Ising ring of five spins with a mode that reaches two spins

With Pauli matrices X, Y, Z, and no cut-off on the quanta, whose energy is the unit,
H = h + a†a + gV(a + a†), g = 0.6,
h = 0.5(Z₁ + Z₂ + Z₃ + Z₄ + Z₅) + Z₁Z₂ + Z₁Z₅ + Z₂Z₃ + Z₃Z₄ + Z₄Z₅,
V = X₃ + X₄.
Enclose the lowest energy E.

Bounds, which may include a small safety margin, are rounded outwards (lower ones down, upper ones up). Gaps come from the printed numbers.

h has the lowest level −3.500. With |A|² = A†A, dropping |a + gV|² leaves h − 0.36V² ≥ −4.940, where
V² = 2 + 2X₃X₄.
The bound ignores the commutators
C = [h, V] = i(Y₃ + Y₄) + 2i(Z₂Y₃ + Y₃Z₄ + Z₃Y₄ + Y₄Z₅),
D = [V, C] = −2(Z₃ + Z₄) − 4(Z₂Z₃ + Z₄Z₅) + 8(Y₃Y₄ − Z₃Z₄),
C†C = 18 + 4(Z₂ + Z₃ + Z₄ + Z₅) + 8(Z₂Z₄ + X₃X₄ + Z₃Z₅) + 2Y₃Y₄ + 4(Z₂Y₃Y₄ + Y₃Y₄Z₅) + 8Z₂Y₃Y₄Z₅.

Eigenstates have ⟨[H, Va]⟩ = ⟨(C − V)a − gV²⟩ = 0. Adding cg times this and its adjoint turns the square into |a + g(1 − c)V − gcC|², and leaves h − g²[(1 + c²)V² − c(1 − c)D + c²C†C]. Its lowest level, a lower bound on E for any c, is at least −4.509 at c = 0.1, −4.401 at 0.15, −4.365 at 0.2, −4.572 at 0.25 and −4.858 at 0.3 (near the best of eleven values tried, 10 ms in all). For c = 0.2 the operator is
h − 0.3744V² + 0.0576D − 0.0144C†C = −1.008 + 0.5Z₁ + 0.4424(Z₂ + Z₅) + 0.3272(Z₃ + Z₄) + Z₁Z₂ + Z₁Z₅ + 0.7696(Z₂Z₃ + Z₄Z₅) − 0.1152(Z₂Z₄ + Z₃Z₅) − 0.864X₃X₄ + 0.432Y₃Y₄ + 0.5392Z₃Z₄ − 0.0576(Z₂Y₃Y₄ + Y₃Y₄Z₅) − 0.1152Z₂Y₃Y₄Z₅.

The adiabatic bound works with the coordinate q = (a + a†)/2 instead. The zero-point energy of an oscillator of frequency κ gives a†a ≥ (1 − κ²)q² − (1 − κ)/2, and what is left can be minimized at each q. The lowest level of h + 1.2qV is concave in q, so it lies above its chords, and its slope is at most 2.4 in size. At q = 0, ±0.2, …, ±1.4 it is at least −3.501, −3.638, −3.952, −4.336, −4.752, −5.187, −5.633, −6.086. With κ = 0.2 the worst piece is −2.957 − 2.23q + 0.96q² − 0.4, at q ≈ 1.161, so E ≥ −4.653. A finer and wider grid gives −4.651 at κ = 0.2, and a coherent state at q = 1.1 gives E ≤ −4.198.

Ritz gives −3.954 with 1 quantum, −4.135 with 2, −4.265 with 4 and −4.284745 with 8. From below, E ≥ x if every 32×32 pivot Fₙ = h + n − x − (n + 1)g²VFₙ₊₁⁻¹V is positive, where a completed square shows Fₙ ≥ n/2 for large n. With that and Ritz at 21 quanta, E is in [−4.2847886, −4.2847885] (60 ms). Relative to the shift from h's level (≈ 0.785) the gaps are 83% (square), 10% (commutator) and 47% (adiabatic).

uncertified means | h | V² | D | C†C
lowest level at c = 0 | −3.50 | 4.00 | 16.00 | 20.00
at c = 0.2 | −3.50 | 4.00 | 16.00 | 20.00
Ritz state, with ⟨a†a⟩ ≈ 0.93 | −3.06 | 3.94 | 7.70 | 17.63

As g varies, with the lower bounds on the left:
g | square | commutator (c) | adiabatic (κ) | E | coherent state
0.15 | −3.590 | −3.555 (0.2) | −3.562 (0.88) | [−3.535, −3.534] | −3.499
0.3 | −3.860 | −3.717 (0.2) | −3.752 (0.6) | [−3.647, −3.646] | −3.499
0.45 | −4.310 | −3.987 (0.2) | −4.104 (0.35) | [−3.872, −3.871] | −3.697
0.6 | −4.940 | −4.365 (0.2) | −4.651 (0.2) | [−4.285, −4.284] | −4.198
0.9 | −6.740 | −6.158 (0.1) | −6.356 (0.1) | [−5.885, −5.884] | −5.872
1.2 | −9.260 | −8.497 (0.05) | −8.830 (0.05) | [−8.344, −8.343] | −8.339